A moment bootstrap for the extended Hubbard model on the chain at n = 3/5

Spin-½ electrons move on an infinite one-dimensional lattice. The bonds are j–(j+1). Each site has two bonds.

  H = Σ_bonds [−t T_ij + V n_i n_j] + Σ_sites U d_i,

with T_ij = Σ_σ (c†_iσ c_jσ + h.c.), n_i = n_i↑ + n_i↓ and d_i = n_i↑ n_i↓. Here t = 1, V = 2 and U = 3. There are n = 3/5 electrons per site, and e is the ground-state energy per site. Which families of operators raise the lower bound on e most?

Bounds on e are rounded outwards (lower ones down, upper ones up). Gaps and percentages come from the rounded bounds.

For any operators O_a, the matrix ⟨O_a† O_b⟩ is positive semidefinite. The expectation values (moments) of a ground state averaged over the symmetries of H obey this. So the least energy of all symmetric moments that do, and that have the given density, is a lower bound, which a sum of squares certifies. The equation of motion
  [c_1↑, H] = −[c_0↑ + c_2↑] + 3 n_1↓ c_1↑ + 2 [n_0 + n_2] c_1↑
suggests which O to try.

Positive density matrices on single bonds, kept throughout, give e ≥ −0.8532. At that optimum the amplitudes g = ⟨c†_i↑ c_j↑⟩ around a site have Σg² = 2 × 0.299² ≈ 0.179, within Pauli's limit ⟨n↑⟩(1 − ⟨n↑⟩) = 0.300 × 0.700 ≈ 0.210. Operators are taken from windows: those of radius 0 to 8, counted in bonds, around the sites 0 1 hold 2, 4, 6, 8, …, 16 and 18 sites. Taking as O every c_i and c†_i in the largest window gives −0.7252. That optimum has Σg² = 2 × 0.259² ≈ 0.134. The site is empty, spin up, spin down or doubly occupied with probabilities 0.490, 0.210, 0.210 and 0.090, for which Cauchy–Schwarz allows 0.210(√0.490 + √0.090)² ≈ 0.210. Adding b_iσ = (2n_i,−σ − 1)c_iσ gives −0.6812. With windows of radius 0, 1, 2, 3, 5 and 8 this bound is −0.8532, −0.7431, −0.7137, −0.6941, −0.6858 and −0.6812.

Upper bounds come from trial states. Uncorrelated sites, filled at random so as to minimize just the on-site terms, have energy 0.72. A Hartree–Fock state in a tripled cell (local spins up to 0.10, hardly any net spin) gives e ≤ −0.3103. Matrix-product states of bond dimension 16, 40 and 100 give e ≤ −0.3966, −0.4008 and −0.4015. A gap is the distance from a lower bound to −0.4015, relative to the energy 0.72 + 0.4015 = 1.1215 gained over the uncorrelated sites.

Each round now tries every remaining family and keeps the best. One-site operators fill the window of radius 7, and the others that of radius 6, which has 13 bonds. Here a pair i, j is a bond; l is two bonds from i; ñ_i = n_i − 1; S is the spin. Adjoints and all spin components are included. The 4-site ρ is the density matrix of the sites 0 1 2 3. A ground state also has ⟨[H, O]⟩ = 0, which is tried for number-conserving O of low degree whose equation needs no new moments. Each entry is the rise of the rounded lower bound, in percent of the distance 0.2797 from −0.6812 to the upper bound, and 0 stands for anything under 0.05.
family | new moments at first | round 1 | round 2 | round 3 | round 4 | round 5
{n_i, n_i², S_i, c†_i c_j} | 142 | 58.0 | 10.4 | kept | kept | kept
{c_i c_i, c_i c_j} | 51 | 21.0 | 0.2 | 0 | 0 | 0
ñ_i c_j | 93 | 58.5 | 5.8 | 0.9 | 0 | 0
S_i c_j | 126 | 21.9 | 1.8 | 0 | 0 | 0
c†_i c_j c_j | 93 | 1.6 | 0.4 | 0 | 0 | 0
S_i S_j | 35 | 0 | 0 | 2.1 | 0.5 | kept
{c†_i b_j, b†_i b_j} | 275 | 0.4 | 0 | 3.3 | kept | kept
c_i c_l | 24 | 0 | 0 | 0 | 0 | 0
S_i c_l | 120 | 0.6 | 2.1 | 0.3 | 0 | 0
4-site ρ | 456 | 75.5 | kept | kept | kept | kept
⟨[H, O]⟩ = 0 | 0 | no equations | 0.4 | 0.7 | 0.3 | 0.4
Once {n_i, n_i², S_i, c†_i c_j} is in, the gain from {c†_i b_j, b†_i b_j} grows from 0% to 3.3%. Once {n_i, n_i², S_i, c†_i c_j} is in, the gain from S_i S_j grows from 0% to 2.1%. Most of what ñ_i c_j offered in round 1 is also supplied by 4-site ρ. Most of what {n_i, n_i², S_i, c†_i c_j} offered in round 1 is also supplied by 4-site ρ.

In the ladder each row adds to those above it. The last columns are some uncertified means at one optimum. Sums and limits use their unrounded values.
added | moments | largest matrix | seconds for this solve alone | lower bound | gap | d_i | T_ij | n_i n_j | S_i·S_j | Σg² | its Cauchy–Schwarz limit
bonds only | 10 | 4 | <0.1 | −0.8532 | 40% | 0.056 | 1.197 | 0.088 | −0.066 | 0.179 | 0.203
c_i | 26 | 18 | <0.1 | −0.7252 | 29% | 0.090 | 1.035 | 0.019 | −0.014 | 0.134 | 0.210
b_i | 58 | 36 | <0.1 | −0.6812 | 25% | 0.063 | 1.018 | 0.073 | −0.055 | 0.129 | 0.206
4-site ρ | 514 | 36 | 0.7 | −0.4701 | 6.1% | 0.053 | 0.996 | 0.183 | −0.098 | 0.124 | 0.202
{n_i, n_i², S_i, c†_i c_j} | 635 | 59 | 0.9 | −0.4411 | 3.5% | 0.059 | 0.983 | 0.183 | −0.105 | 0.121 | 0.204
{c†_i b_j, b†_i b_j} | 1094 | 137 | 4 | −0.4318 | 2.7% | 0.062 | 0.976 | 0.180 | −0.101 | 0.119 | 0.205
S_i S_j | 1226 | 150 | 5 | −0.4303 | 2.6% | 0.062 | 0.975 | 0.179 | −0.099 | 0.119 | 0.205
⟨[H, O]⟩ = 0 | 1226 | 150 | 7 | −0.4293 | 2.5% | 0.062 | 0.984 | 0.185 | −0.101 | 0.121 | 0.205
all the others at once | 1968 | 150 | 11 | −0.4273 | 2.3% | 0.060 | 0.977 | 0.184 | −0.101 | 0.119 | 0.205

From the bound −0.4293 after round 5, leaving out {n_i, n_i², S_i, c†_i c_j} costs 0.0398; 4-site ρ costs 0.0395; {c†_i b_j, b†_i b_j} costs 0.0045; S_i S_j costs 0.0016; ⟨[H, O]⟩ = 0 costs 0.0010; b_i costs next to nothing; c_i costs next to nothing.

The gap 0.0258 of the best bound splits among the terms of H by the difference of their uncertified means:
term | coefficient per site | mean in the bound | in the best trial state | part of the gap
d_i | 3 | 0.0605 | 0.0609 | 0.001
T_ij | −1 | 0.9769 | 0.9603 | 0.017
n_i n_j | 2 | 0.1842 | 0.1880 | 0.008

Result: −0.4273 ≤ e ≤ −0.4015, a gap of 2.3%. The best mean-field energy found, −0.3103, is too high by 0.0912 to 0.1170.